Bounds on the spin states of a dimer of σ-bonded four-orbital ions with four electrons

The cluster has eight orbitals and four electrons, with model parameters in eV:
- ion A: orbitals σ, a, b and c at ε = 0, with a, b and c raised by 0.5; U = 4, J = 0.8
- ion B: orbitals σ, a, b and c at ε = −0.5, with a, b and c raised by 0.5; U = 4, J = 0.8
Each atom has Σ εᵢnᵢ + U Σ nᵢ↑nᵢ↓, plus Kanamori's (U − 5J/2)nᵢnⱼ − 2J Sᵢ·Sⱼ + J(c†ᵢ↑c†ᵢ↓cⱼ↓cⱼ↑ + h.c.) for each pair of its orbitals. The hopping −t Σσ (c†ᵢσ cⱼσ + h.c.) has t = 0.2 for A(σ)–B(σ).

E(S) is this finite model's lowest energy with total spin S, measured from 3.2 eV, the rounded minimum without hopping. Which spin is lowest, and how much of the Hilbert space does a proof need?

Bounds are rounded outwards (lower ones down, upper ones up, after a tiny safety margin that can shift even round values). Unless stated otherwise, differences and percentages come from the printed numbers, and those marked ≤ are rounded up.

Write n(s) for an atom with n electrons and spin s. The atomic multiplets used below are
- A: 1(1/2) at 0.5; 2(1) at 2.1; 2(0) at 3.7; 3(1/2) at 7.954, 8.7 and 10.846
- B: 1(1/2) at 0; 2(1) at 1.1; 2(0) at 2.7; 3(1/2) at 6.454, 7.2 and 9.346

Sort the states of spin S into classes by the multiplet on each atom. If a state's parts have lengths xₖ, then ⟨H⟩ ≥ Σ fₖxₖ² − 2Σ τₖₗxₖxₗ, where fₖ is class k's atomic energy and τₖₗ, for l < k, is the norm of the hopping between two classes. So this comparison matrix's lowest eigenvalue bounds E(S) from below. H also conserves the parity of the electron count in each of {A(σ), B(σ)}, A(a), A(b), A(c), B(a), B(b) and B(c), so each parity sector can have its own matrix, and E(S) is at least the least of their bounds. Numerically a lowest state lies in (even, odd, even, even, even, even, odd) for S = 0, (even, even, even, odd, even, even, odd) for S = 1 and (even, even, even, odd, odd, even, even) for S = 2. There the matrix has eight classes for S = 0, nine classes for S = 1 and one class for S = 2.

class | A B | f | τ to earlier rows, S = 0 | τ to earlier rows, S = 1 | τ to earlier rows, S = 2 | x² at the bound, S = 0 | true weight
1 | 2(1) 2(1) | 0 | – | – | – | 0.994 | 0.994
2 | 2(0) 2(1) | 1.6 | no such state | – | no such state | – | –
3 | 2(1) 2(0) | 1.6 | no such state | – | no such state | – | –
4 | 2(0) 2(0) | 3.2 | – | no such state | no such state | 0.00002 | 0.00002
5 | 1(1/2) 3(1/2) | 3.754 | 0.221 to 1, 0.127 to 4 | 0.180 to 1, 0.127 to 2, 0.127 to 3 | no such state | 0.003 | 0.003
6 | 1(1/2) 3(1/2) | 4.5 | – | – | no such state | <10⁻⁵ | <10⁻⁵
7 | 3(1/2) 1(1/2) | 4.754 | 0.221 to 1, 0.127 to 4 | 0.180 to 1, 0.127 to 2, 0.127 to 3 | no such state | 0.002 | 0.002
8 | 3(1/2) 1(1/2) | 5.5 | – | – | no such state | <10⁻⁵ | <10⁻⁵
9 | 1(1/2) 3(1/2) | 6.646 | 0.106 to 1, 0.0614 to 4 | 0.0869 to 1, 0.0614 to 2, 0.0614 to 3 | no such state | 0.0003 | 0.0003
10 | 3(1/2) 1(1/2) | 7.646 | 0.106 to 1, 0.0614 to 4 | 0.0869 to 1, 0.0614 to 2, 0.0614 to 3 | no such state | 0.0002 | 0.0002

With their entries unrounded, the matrices' lowest eigenvalues are at least −0.02631, −0.01772 and −0.00001. Next, keep all states below a cut in f. Alone they give an upper bound. Keeping their coupling to the rest, whose own block is replaced by floors from its comparison matrix, gives a lower bound. For S = 0 the cuts keep 27, 43, 246 and 295 of 336 states. The last row is a verified diagonalization, and the others took 1.4 s in all.

method | E(0) | E(1) | E(2)
classes by charge alone | ≥ −0.0430 | ≥ −0.1034 | ≥ −0.0535
classes by multiplet | ≥ −0.0264 | ≥ −0.0178 | ≥ −0.0001
classes by multiplet and parity | ≥ −0.0264 | ≥ −0.0178 | ≥ −0.0001
cut at 1 eV | [−0.0264, 0.0001] | [−0.0178, 0.0001] | [−0.0001, 0.0001]
cut at 3 eV | [−0.0264, 0.0001] | [−0.0178, 0.0001] | [−0.0001, 0.0001]
cut at 6 eV | [−0.0264, −0.0231] | [−0.0178, −0.0155] | [−0.0001, 0.0001]
cut at 10 eV | [−0.0264, −0.0263] | [−0.0178, −0.0177] | [−0.0001, 0.0001]
all states | [−0.02631, −0.02630] | [−0.01772, −0.01771] | [−0.00001, 0.00001]

For S = 0 the multiplet bound in the sector shown is tight to 10⁻⁶ eV before rounding. The ground state is a singlet, and the triplet is 8.58 to 8.60 meV higher. Given its upper bound, the rows down to classes by multiplet already exclude the other spins shown. Successive intervals from S = 0 are in the ratio 1 : 2.06, where a Heisenberg coupling gives 1 : 2 and pure double exchange gives equal ones.

With every hopping scaled, the bound by multiplet and parity and a numerical eigenvector give these brackets.

factor | E(0) | E(1) | E(2) | width/|E(0)|
0.25 | [−0.00165, −0.00164] | [−0.00111, −0.00110] | [−0.00001, 0.00001] | –
0.5 | [−0.00660, −0.00659] | [−0.00441, −0.00440] | [−0.00001, 0.00001] | ≤0.16%
1.5 | [−0.05894, −0.05893] | [−0.04019, −0.04018] | [−0.00001, 0.00001] | ≤0.02%
2 | [−0.10418, −0.10417] | [−0.07222, −0.07221] | [−0.00001, 0.00001] | ≤0.01%